Whole electrons as constraints: bromomethane (CH₃Br) as the C–Br bond stretches, (8e, 8o)

The model geometry is C3v, with these bond lengths in Å: C–Br 1.93; each C–H 1.09. Angle: H1–C–H2 110°. From there C–Br is set to r = 1.93, 3.9, 4.8 and 6.2 Å, the pieces moving rigidly. At each point H is the Coulomb Hamiltonian of 8 electrons in the 8 active orbitals of a ¹A′ CASSCF/cc-pVDZ solution, with 18 inner orbitals (13 a′, 5 a″) kept full. This finite model is defined by its integrals in double precision, and its lower bounds say nothing about the continuum.

The active orbitals are rotated to diagonalize their Löwdin population on one side of the bond, A (C, H1, H2 and H3), assigned to A if that exceeds ½, and made natural within each side. At 6.2 Å, A has orbitals 1, 2, 3, 4, 5, 6 and 7 of these (Cs labels):
1 (a′): σ(C–H); C 2s 51%, H 1s 45%
2 (a′): σ(C–H1); C 2p 55%, H1 1s 29%
3 (a″): σ(C–H2, C–H3); C 2p 55%, H2/H3 1s 44%
4 (a′): C 2p
5 (a′): σ*(C–H1); C 2p 40%, H1 1s 35%
6 (a″): σ*(C–H2, C–H3); H2/H3 1s 53%, C 2p 40%
7 (a′): σ*(C–H); H 1s 52%, C 2s 38%
8 (a′): Br 4p

E(r) is H's lowest singlet eigenvalue, in millihartree (mEh) from −2612.087 hartree, and the stretching energy is E(6.2 Å) − E(1.93 Å). Do the density-matrix lower bounds share out fractions of an electron, and what does it buy to forbid that?

Energy bounds are rounded outwards (lower ones down, upper ones up). The gaps and percentages that follow come from the printed numbers.

⟨H⟩ is linear in the one- and two-electron density matrices (the moments), so its minimum under conditions that every state obeys is a lower bound, here certified in interval arithmetic. The minimizing moments are called the optimum. With annihilators a, occupations n = a†a and their total N, ⟨B†B⟩ ≥ 0 for any linear combination B of monomials aa (D), a†a† (Q) or a†a (G). For aaa (T1) or a†aa (T2), the three-electron terms cancel in ⟨B†B + BB†⟩ ≥ 0. The moments are spin-invariant, and obey the sum rules ⟨X(N − 8)⟩ = ⟨XS_z⟩ = 0 for X = 1 or a†a.

A count K, meaning a sum of occupations with integer coefficients, has integer eigenvalues, so ⟨(K − j)(K − j − 1)⟩ ≥ 0 for every whole j. This cut is linear in the moments. It says that if ⟨K⟩ has the fractional part f, then K's variance is at least f(1 − f), where G only asks for 0.

Full CI gives a numerically exact trial state Ψ, and a stretching energy of 111.145 mEh. Each lower bound below is followed by its gap to the trial energy, as a share of that. N_A counts the active electrons on A, and is listed by its mean and variance (rounded and uncertified).
r | E ≤ | N_A in Ψ | E ≥ by DQG | its N_A | E ≥ by DQG+T1+T2 | its N_A
1.93 Å | 0.480 | 6.794, 0.377 | −11.44 (11%) | 6.796, 0.369 | 0.202 (0.25%) | 6.794, 0.377
3.9 Å | 108.543 | 6.988, 0.017 | 92.80 (14%) | 6.987, 0.018 | 108.274 (0.24%) | 6.988, 0.017
4.8 Å | 111.278 | 6.999, 0.001 | 95.50 (14%) | 6.999, 0.001 | 111.017 (0.23%) | 6.999, 0.001
6.2 Å | 111.625 | 7.000, 0.000 | 95.84 (14%) | 7.000, 0.000 | 111.364 (0.23%) | 7.000, 0.000
At 6.2 Å neither optimum clearly breaks the cut for N_A, but other counts can still be too sharp.

At 6.2 Å, Ψ has the leading weights |22210001⟩ 0.967, |11211011⟩ 0.0044, |12110111⟩ 0.0044, |20212001⟩ 0.0044 (digits are occupations), and the mean occupations 1.98, 1.98, 1.98, 1.00, 0.02, 0.02, 0.02, 1.00. The DQG optimum has 1.98, 1.97, 1.97, 1.00, 0.03, 0.03, 0.02, 1.00. A search over coefficients 0 and ±1 now adds, at first one at a time, cuts that are violated by over 0.001 (n with no arrow counts both spins). Each line describes the optimum under the cuts above it, only the first few are shown, and a sum marked ≈ was taken before rounding. From DQG, each line's cut is the best of up to six tried.

From DQG, where E ≥ 95.84:
K = n₁↑ + n₅↑ + n₇↑ − n₈ has the mean 0.0136 and the variance 0.0118, below 0.0136×0.9864 = 0.0134 (in Ψ, 0.0125 and 0.0161). Imposing ⟨K(K − 1)⟩ ≥ 0 gains next to nothing.
K = n₁↑ + n₆↑ + n₇↑ − n₈ has the mean 0.0136 and the variance 0.0115, below 0.0136×0.9864 = 0.0134 (in Ψ, 0.0125 and 0.0161). Imposing ⟨K(K − 1)⟩ ≥ 0 gains next to nothing.

The lower bounds after up to 8 such cuts each, with the share of each gap that the cut for N_A alone closes, and that all of them close (– if the search found none violated by over 0.001 at the start, or there was no gap):
r | DQG and cuts | N_A alone | all cuts | DQG+T1+T2 and cuts | N_A alone | all cuts
1.93 Å | −11.40 (11%) | – | 0.3% | 0.202 (0.25%) | – | –
3.9 Å | 92.80 (14%) | – | – | 108.274 (0.24%) | – | –
4.8 Å | 95.50 (14%) | – | 0% | 111.017 (0.23%) | – | –
6.2 Å | 95.90 (14%) | – | 0.4% | 111.364 (0.23%) | – | –

At 6.2 Å, DQG with cuts (13 s, the whole search included) is still looser than DQG+T1+T2 without (11 s). In this orbital space the stretching energy is at least 95.84 − 0.480 = 95.36 mEh by DQG, and at least 111.364 − 0.480 = 110.884 by DQG+T1+T2.